Ground-state bootstrap of two coupled Kerr oscillators with two-photon driving

Bosonic modes a and b have, with no cut-off on the number of quanta,
  H = a†²a² − 0.25(a†² + a²) + b†²b² − 0.25(b†² + b²) − 0.25(a†b† + ab) + 0.25(a†b + b†a).
Bound its lowest eigenvalue E₀ on both sides.

Bounds, including derived ones, are rounded outwards (lower ones down, upper ones up). Widths and growth factors come from the printed numbers, and keep two significant digits.

Means are taken in a ground state, averaged over (a, b) → (−a, −b), (a, b) → (b, a) and complex conjugation, so they are real. The equations of motion are
  [a, H] = 2a†a² − 0.5a† − 0.25b† + 0.25b
  [b, H] = 2b†b² − 0.25a† + 0.25a − 0.5b†
Stationarity, ⟨[O, H]⟩ = 0, gives
  O = a²: 4⟨a†a³⟩ + 2⟨a²⟩ − ⟨a†a⟩ + 0.5⟨ab⟩ − 0.5⟨b†a⟩ − 0.5 = 0
  O = ab: 2⟨a†a²b⟩ + 2⟨b†ab²⟩ + 0.25⟨a²⟩ − 0.25⟨a†a⟩ − ⟨b†a⟩ + 0.25⟨b²⟩ − 0.25⟨b†b⟩ − 0.25 = 0
  O = b²: 4⟨b†b³⟩ + 0.5⟨ab⟩ − 0.5⟨b†a⟩ + 2⟨b²⟩ − ⟨b†b⟩ − 0.5 = 0
No operator lowers the ground energy, so ⟨O†[H, O]⟩ ≥ 0:
  O = a: −2⟨a†²a²⟩ + 0.5⟨a²⟩ + 0.25⟨ab⟩ − 0.25⟨b†a⟩ ≥ 0
  O = a†: 2⟨a†²a²⟩ − 0.5⟨a²⟩ + 4⟨a†a⟩ − 0.25⟨ab⟩ + 0.25⟨b†a⟩ ≥ 0
  O = a†a: ⟨a²⟩ + 0.25⟨ab⟩ − 0.25⟨b†a⟩ ≥ 0
  O = a†b: 2⟨a†²b†a²b⟩ − 2⟨a†b†²ab²⟩ + 0.25⟨a†a²b⟩ − 0.25⟨a†b†a²⟩ − 0.5⟨b†a²b⟩ + 0.5⟨a†ab²⟩ + 4⟨a†b†ab⟩ − 0.25⟨b†ab²⟩ + 0.25⟨b†²ab⟩ − 2⟨b†²b²⟩ + 0.5⟨ab⟩ − 0.25⟨b†a⟩ + 0.5⟨b²⟩ ≥ 0

For a short certificate, H equals −0.57 + Σ v†Gv, where the positive pivots of G's Gaussian elimination show that it is a sum of squares:
  v = (b², ab, a², b†b, a†b, a†a, 1), G = [0.714, 0.117, 0, 0, −0.136, 0, −0.2171; 0.117, 0.102, −0.0093, 0.136, −0.0891, 0, −0.1915; 0, −0.0093, 0.806, 0.0891, 0, 0, −0.2245; 0, 0.136, 0.0891, 0.286, −0.117, −0.0918, −0.2308; −0.136, −0.0891, 0, −0.117, 0.0816, 0.0093, 0.1648; 0, 0, 0, −0.0918, 0.0093, 0.194, −0.12885; −0.2171, −0.1915, −0.2245, −0.2308, 0.1648, −0.12885, 0.5419], pivots ≈ 0.71, 0.083, 0.80, 0.049, 9.2×10⁻⁴, 0.016, 0.021
    v†Gv = a†²a² + b†²b² − 0.2245(a†² + a²) − 0.0637a†a − 0.1915(a†b† + ab) + 0.1741(a†b + b†a) − 0.2171(b†² + b²) − 0.094b†b + 0.5419
  v = (b, a, b†, a†), G = [0.0796, 0.0623, −0.0329, −0.0323; 0.0623, 0.05, −0.0262, −0.0255; −0.0329, −0.0262, 0.0144, 0.0136; −0.0323, −0.0255, 0.0136, 0.0137], pivots ≈ 0.080, 0.0012, 6.4×10⁻⁴, 5.1×10⁻⁴
    v†Gv = −0.0255(a†² + a²) + 0.0637a†a − 0.0585(a†b† + ab) + 0.0759(a†b + b†a) − 0.0329(b†² + b²) + 0.094b†b + 0.0281
So E₀ ≥ −0.57.

By themselves, squares O†O with O above degree 2 add nothing, since their leading terms can't cancel. They count in the rows that impose both ⟨O†O⟩ ≥ 0 and ⟨O†[H, O]⟩ ≥ 0. The table has the least and greatest ⟨H⟩ that the constraints allow, for all O up to a degree, from exactly checked semidefinite duals. The width between them is relative to 0.217, the best upper bound's gain over the best coherent state, whose energy is about −0.125.

constraints | free moments | lower | upper | width | seconds
squares only | 15 | −0.420 | none | — | 0.06
both, degree 2 | 21 | −0.420 | −0.132 | 1.3 | 0.1
both, degree 3 | 44 | −0.34255 | −0.207 | 0.62 | 0.3
both, degree 4 | 78 | −0.342364839 | −0.3390 | 0.016 | 2
both, degree 5 | 125 | −0.342364839 | −0.342364838 | 4.6×10⁻⁹ | 18

A trial state with 30 oscillator states a mode gives E₀ ≤ −0.342364838. With constraints left out at degree 4, and a looser tolerance that alone can cost up to 3×10⁻⁹, each bound's distance from the opposite end of the best interval, [−0.342364839, −0.342364838], grows by the factor in brackets:

restriction | lower | upper
O above degree 2 only annihilates | −0.3478 (×5.4×10⁶) | −0.179 (×49)
O above degree 2 has at most one creation operator | −0.342391 (×26000) | −0.287 (×16)
no O above degree 2 mixes modes | −0.3448 (×2.4×10⁶) | −0.190 (×45)
⟨O†[H, O]⟩ ≥ 0 only to degree 3, stationarity kept | −0.342364841 (×3.0) | −0.3363 (×1.8)
⟨O†O⟩ only to degree 3 | −0.342396 (×31000) | −0.306 (×11)

With ⟨H⟩ at most the trial state's energy, the constraints bound other means, beside uncertified values.

mean of | certified at degree 4 | an optimum with squares only
a†a | [0.69678, 0.69679] | 0.68
a†²a² | [0.04591, 0.04592] | 0.031
a†² + a² | [0.27737, 0.27739] | 0.30
a†b + b†a | [−0.01008, −0.01007] | −0.71
a†b† + ab | [1.17192, 1.17193] | 0.62
a†b†ab | [0.71986, 0.71988] | 0.54

The best coherent state, rounded to a = 0.5 and b = 0.5, gives E₀ ≤ −0.125. On the Fock states |0, 0⟩, |1, 1⟩, |1, 3⟩, |2, 2⟩, |3, 1⟩,
  H = [0, −0.25, 0, 0, 0; −0.25, 0, −0.25√6, −0.5, −0.25√6; 0, −0.25√6, 6, 0.25√6, 0; 0, −0.5, 0.25√6, 4, 0.25√6; 0, −0.25√6, 0, 0.25√6, 6],
and the vector (0.74, 1, 0.09, 0.09, 0.09) gives E₀ ≤ −0.3378. The ratio ⟨a†²a²⟩/⟨a†a⟩² is in [0.0945, 0.0946], so the number distribution is narrower than Poisson's. The covariance of a†a and b†b is positive, in [0.23434, 0.23438].